TM gap above band 7 of a hexagonal photonic crystal of round rods, with plane group p6mm

Light in the plane of an infinite crystal obeys −∇²E = (2πν)² εE, for the field perpendicular to the plane, where ν is 1 over the vacuum wavelength. The cell is spanned by two unit vectors 120° apart. With centres in fractional coordinates, ε = 6 in discs of radius 0.2 centred at (1/3, 2/3) and (2/3, 1/3); and ε = 2 elsewhere. Bound max ν₇(k) and min ν₈(k) over the Brillouin zone.

Bounds, including that on |k|, are rounded outwards (lower ones down, upper ones up). So are the percentages that bound gap/midgap, which come from the printed bounds on ν.

Wave vectors are listed in the reciprocal basis, so exp(2πi G·r) is periodic for integers G = (h, j), and |G|² = (4/3)[h² + hj + j²]. The discs fill f = 2×π×0.2²/(√3/2) ≈ 0.2902 of the cell. So ε has mean 3.161 and Fourier coefficients 4 × f F S, where F = 2J₁(x)/x at x = 2π|G| × radius, and S is the mean of exp(−2πi G·r) over the centres. These are the first few, with each entry calculated from unrounded values:

G | G² | x | F | S | coefficient
(1, 0) | 4/3 | 1.45 | 0.759 | −0.5 | −0.440
(1, 1) | 4 | 2.51 | 0.393 | 1 | 0.456
(2, 0) | 16/3 | 2.90 | 0.258 | −0.5 | −0.150
(2, 1) | 28/3 | 3.84 | −0.002 | −0.5 | 0.0009
(3, 0) | 12 | 4.35 | −0.087 | 1 | −0.101
(2, 2) | 16 | 5.03 | −0.131 | 1 | −0.153
(3, 1) | 52/3 | 5.23 | −0.132 | −0.5 | 0.076

Write [g] for a function's matrix in the kept plane waves. Ritz's method, with [ε], gives upper bounds. By Cauchy–Schwarz, multiplication by a positive g is at least the operator that is [1/g]⁻¹ on those waves and 0 on the rest. Apply that to g = c − ε, with a constant c > 6. The omitted waves then decouple and see ε = c. So replacing [ε] by c − [1/g]⁻¹ gives lower bounds, so long as each omitted wave has |k + G|² ≥ cν².

Symmetry and time reversal leave 1/12 of the zone, a triangle with corners Γ = (0, 0), M = (1/2, 0) and K = (1/3, 1/3). There |k| ≤ 0.667, so c = (least omitted |G| − 0.667)²/1.09², rounded down, serves up to ν = 1.09. Where a coarse search puts the edges:

waves | next G² | c | ν₇ at K | ν₈ at (1/6, 1/6) | time
13 | 16/3 | 2.27 | ≤ 0.935, no lower bound | ≤ 0.964, no lower bound | 3 ms
43 | 52/3 | 10.2 | [0.832, 0.855] | [0.911, 0.927] | 8 ms
121 | 48 | 32.9 | [0.8488, 0.8511] | [0.9221, 0.9236] | 27 ms
349 | 388/3 | 96.4 | [0.85037, 0.85077] | [0.92302, 0.92327] | 0.3 s

With 349 waves, the symmetry points and corners have:

k | vacuum ν² | ν₇ | ν₈
Γ | 0, 4/3 (×6), 4 (×6) | [0.711, 0.712] | [1.011, 1.012]
M | 1/3 (×2), 1 (×2), 7/3 (×4) | [0.824, 0.826] | [0.947, 0.948]
K | 4/9 (×3), 16/9 (×3), 28/9 (×6) | [0.850, 0.851] | [1.019, 1.021]

The quadratic form is convex in k. So on a triangle, the top Ritz value in the centre's seven lowest states is greatest at a corner, and bounds ν₇ from above. Five triangles give ν₇ ≤ 0.8737:

corners | its ν there
Γ, (1/4, 0), (1/6, 1/6) | 0.7152, 0.8346, 0.8545
(1/6, 1/6), (1/3, 1/12), (1/4, 1/4) | 0.8647, 0.8505, 0.8406
(1/4, 0), M, (1/6, 1/6) | 0.8576, 0.8704, 0.8568
(1/4, 1/4), (1/3, 1/12), K | 0.8362, 0.8575, 0.8666
(1/3, 1/12), M, K | 0.8533, 0.8437, 0.8737

For ν₈, take the lower-bound form, replace it by its tangent in k at the centre, and add a large penalty, of rank seven, on its own seven lowest states there. The least eigenvalue is then at most ν₈², and concave in k, so it's least at a corner. Five triangles give ν₈ ≥ 0.9023:

corners | its ν there
Γ, (1/4, 0), (1/6, 1/6) | 1.0016, 0.9324, 0.9100
(1/6, 1/6), (1/3, 1/12), (1/4, 1/4) | 0.9023, 0.9311, 0.9459
(1/4, 0), M, (1/6, 1/6) | 0.9122, 0.9147, 0.9084
(1/4, 1/4), (1/3, 1/12), K | 0.9553, 0.9215, 1.0026
(1/3, 1/12), M, K | 0.9277, 0.9274, 0.9924

Now bisect the worst cell repeatedly, each half keeping its parent's bound if that is better.

triangles | max ν₇ ≤ | min ν₈ ≥ | gap/midgap ≥ | time
1 + 1 | 0.9168 | 0.8220 | not proved | 87 ms
5 + 5 | 0.8737 | 0.9023 | 3.2% | 0.5 s
20 + 20 | 0.8562 | 0.9170 | 6.8% | 2.1 s
80 + 80 | 0.8542 | 0.9198 | 7.3% | 9.5 s
240 + 240 | 0.8542 | 0.9198 | 7.3% | 28 s

So 0.8542 < ν < 0.9198 has no TM mode. Conversely ν₇ ≥ 0.8538 at about (0.336, 0) and ν₈ ≤ 0.9201 at about (0.188, 0.180), which encloses both edges and limits the ratio to 7.5%. Before rounding, the cutoff's uncertainty in those two levels makes up 96% of the enclosures' combined width. Those two Ritz states hold 66% and 41% of their electric energy where ε = 6.

TE modes fill this gap: band 7 runs from below 0.724 at Γ to above 0.981 at K.

With 151 waves and other sizes:

radius | max ν₇ | min ν₈
0.17 | [0.919, 0.923] | [0.943, 0.946]
0.19 | [0.869, 0.873] | [0.928, 0.931]
0.21 | [0.837, 0.840] | [0.906, 0.909]
0.23 | [0.814, 0.817] | [0.877, 0.881]

Raising ε anywhere lowers every frequency, so 0.873 < ν < 0.906 stays free of TM modes even if each radius errs independently by up to 0.01.